Contact forces on a line: energy bounds for AABBC with masses 1 : 3 : 6

Particles on a continuous line, at zero total momentum, have H = Σpᵢ²/2mᵢ − Σgᵢⱼ δ(xᵢ − xⱼ), with ħ = 1, masses m_A = 1, m_B = 3 and m_C = 6, and couplings g_AA = 0, g_AB = 1, g_AC = 3, g_BB = 0 and g_BC = 4. Like particles are bosons. Bound the bottom E of the spectrum of AABBC, and test its stability.

Bounds given as decimals are rounded outwards (lower ones down, upper ones up), and decimal values of ε down. Percentages come from the printed numbers.

Pairs. If the kinetic energy is shared out as Σaᵢⱼpᵢⱼ², with pᵢⱼ conjugate to xᵢ − xⱼ, each attractive pair contributes at least −g²/4a. With μ the reduced mass, the naive a = 1/(8μ) drops the pairs' overall motion, and Hall and Post's a = (mᵢ + mⱼ)/(2μΣm) does not. Their optimized version also mixes spectators' momenta into each pᵢⱼ (particles are numbered alphabetically). Percentages are gaps to the best upper bound, relative to its size.
The attractive pairs AB, AC and BC get a = (1/6, 7/48, 1/16) and E ≥ 4 × (−3/2) + 2 × (−108/7) + 2 × (−64) = −1154/7 (225%), or a = (4/21, 7/24, 9/56) and E ≥ 4 × (−21/16) + 2 × (−54/7) + 2 × (−224/9) ≥ −70.46 (39%). With p₁₃ = (p₁ − p₃)/2 − (187/545)p₂ − (357/1090)p₄ − (189/545)p₅, p₁₅ = (p₁ − p₅)/2 − (427/984)p₂ − (431/984)(p₃ + p₄) and p₃₅ = (p₃ − p₅)/2 − (53/228)(p₁ + p₂) − (37/114)p₄, the shares can be a = (0.12671, 0.36639, 0.23388), rounded down, and E ≥ −54.38 (7.3%).

Orderings. Cut space into the orderings of the particles, and split each contact's g into shares y and y′ for the two orderings that meet there. In one ordering, give the particles numbers u that step up by y from left to right. Completing the squares |∂ᵢΨ + 2mᵢuᵢΨ|², with Σmu shifted to 0, absorbs those shares and leaves the energy ε = −2[Σmu² − (Σmu)²/Σm], so E ≥ min ε. One choice is y = g/2. Another is Barta's, 2mᵢuᵢ = −∂ᵢ ln ψ for ψ = exp(−Σκᵢⱼ|xᵢ − xⱼ|) with κ = μg, and then ε is ψ's local energy. Mirror images are counted together.
Here κ = 0 (AA), 3/4 (AB), 18/7 (AC), 0 (BB) and 8 (BC).
ordering | ε for y = g/2 | 2mu from ψ | its ε
AABBC | −222/7 | −57/14, −57/14, −13/2, −13/2, 148/7 | −67.92
AABCB | −486/7 | −57/14, −57/14, −13/2, 36/7, 19/2 | −40.87
AACBB | −318/7 | −57/14, −57/14, −76/7, 19/2, 19/2 | −56.49
ABABC | −52 | −57/14, −8, −18/7, −13/2, 148/7 | −66.56
ABACB | −439/7 | −57/14, −8, −18/7, 36/7, 19/2 | −39.51
ABBAC | −199/7 | −57/14, −8, −8, −15/14, 148/7 | −67.45
ABBCA | −286/7 | −57/14, −8, −8, 16, 57/14 | −59.25
ABCAB | −454/7 | −57/14, −8, 0, 18/7, 19/2 | −37.31
ABCBA | −73 | −57/14, −8, 0, 8, 57/14 | −37.91
ACABB | −255/7 | −57/14, −16, 15/14, 19/2, 19/2 | −60.28
ACBAB | −409/7 | −57/14, −16, 8, 18/7, 19/2 | −58.64
BAABC | −321/7 | −19/2, −18/7, −18/7, −13/2, 148/7 | −65.95
BAACB | −390/7 | −19/2, −18/7, −18/7, 36/7, 19/2 | −38.90
BABAC | −304/7 | −19/2, −18/7, −8, −15/14, 148/7 | −66.85
BACAB | −57 | −19/2, −18/7, 0, 18/7, 19/2 | −36.70
BBAAC | −174/7 | −19/2, −19/2, −15/14, −15/14, 148/7 | −68.49
Halving is limited by ABCBA, where u = (0, 1/2, 5/2, 9/2, 5) and E ≥ −2[124 − 35²/14] = −73 (44%). Barta's choice is limited by BBAAC, and gives E ≥ −68.49 (35%).

Best shares. Maximizing min ε, with y + y′ ≥ g at each contact, is a convex problem, whose solution is rounded here. The last column compares its multipliers with the orderings' probabilities in the best one-term trial state, each rounded so that they add up to 1.
ordering | y | ε | probability
AABBC | 0, 0.88, 0, 2.45 | −51.21 | 0.074 / 0.064
AABCB | 0, 0.76, 1.68, 1.55 | −51.20 | 0.118 / 0.128
AACBB | 0, 1.17, 2.32, 0 | −50.91 | 0.105 / 0.106
ABABC | 0.62, 0.12, 0.34, 2.33 | −51.13 | 0.048 / 0.040
ABACB | 0.56, 0.24, 1.61, 1.67 | −51.10 | 0.073 / 0.080
ABBAC | 0.71, 0, 0.66, 2.01 | −51.00 | 0.037 / 0.031
ABBCA | 0.74, 0, 2.39, 0.99 | −51.31 | 0.158 / 0.150
ABCAB | 0.5, 1.74, 1.39, 0.39 | −51.00 | 0.083 / 0.092
ABCBA | 0.61, 1.61, 1.61, 0.61 | −50.82 | 0.103 / 0.109
ACABB | 0.96, 1.83, 0.78, 0 | −51.26 | 0.046 / 0.045
ACBAB | 0.99, 2.26, 0.22, 0.26 | −51.11 | 0.065 / 0.063
BAABC | 0.38, 0, 0.44, 2.26 | −51.18 | 0.019 / 0.017
BAACB | 0.44, 0, 1.6, 1.74 | −50.98 | 0.029 / 0.033
BABAC | 0.29, 0.16, 0.56, 2.01 | −51.25 | 0.015 / 0.013
BACAB | 0.5, 1.4, 1.4, 0.5 | −51.16 | 0.016 / 0.019
BBAAC | 0, 0.84, 0, 2.04 | −51.01 | 0.011 / 0.010
So E ≥ −51.31, and with six decimals in y, E ≥ −51.10 (0.83%, 0.1 s).

Upper bounds. The state exp(−Σ c × gap between neighbours) is continuous if each rate c depends only on the two groups that the gap separates, and an ordering then has weight Π1/c, as does its mirror image.
Barta's ψ has c = 57/14 (A|ABBC), 19/2 (B|AABC), 148/7 (C|AABB), 57/7 (AA|BBC), 169/14 (AB|ABC), 281/14 (AC|ABB), 19 (BB|AAC) and 205/14 (BC|AAB), and the weighted mean of its unrounded ε gives E ≤ −50.13. Rates (4.2, 10, 20, 8.1, 13, 19, 18, 15) give −50.48, and a sum of six such terms gives −50.68 (9.5 s).

Result. The same method bounds the fragments, whose energies are the break-up thresholds. For the whole cluster, −51.10 ≤ E ≤ −50.68. The thresholds obey E(ABBC) ≥ −41.98, E(BBC) + E(AA) ≥ −32.95, E(AABC) ≥ −28.65 and E(ABC) + E(AB) ≥ −22.68, and the rest are no lower than the last, so AABBC is stable by at least 8.7.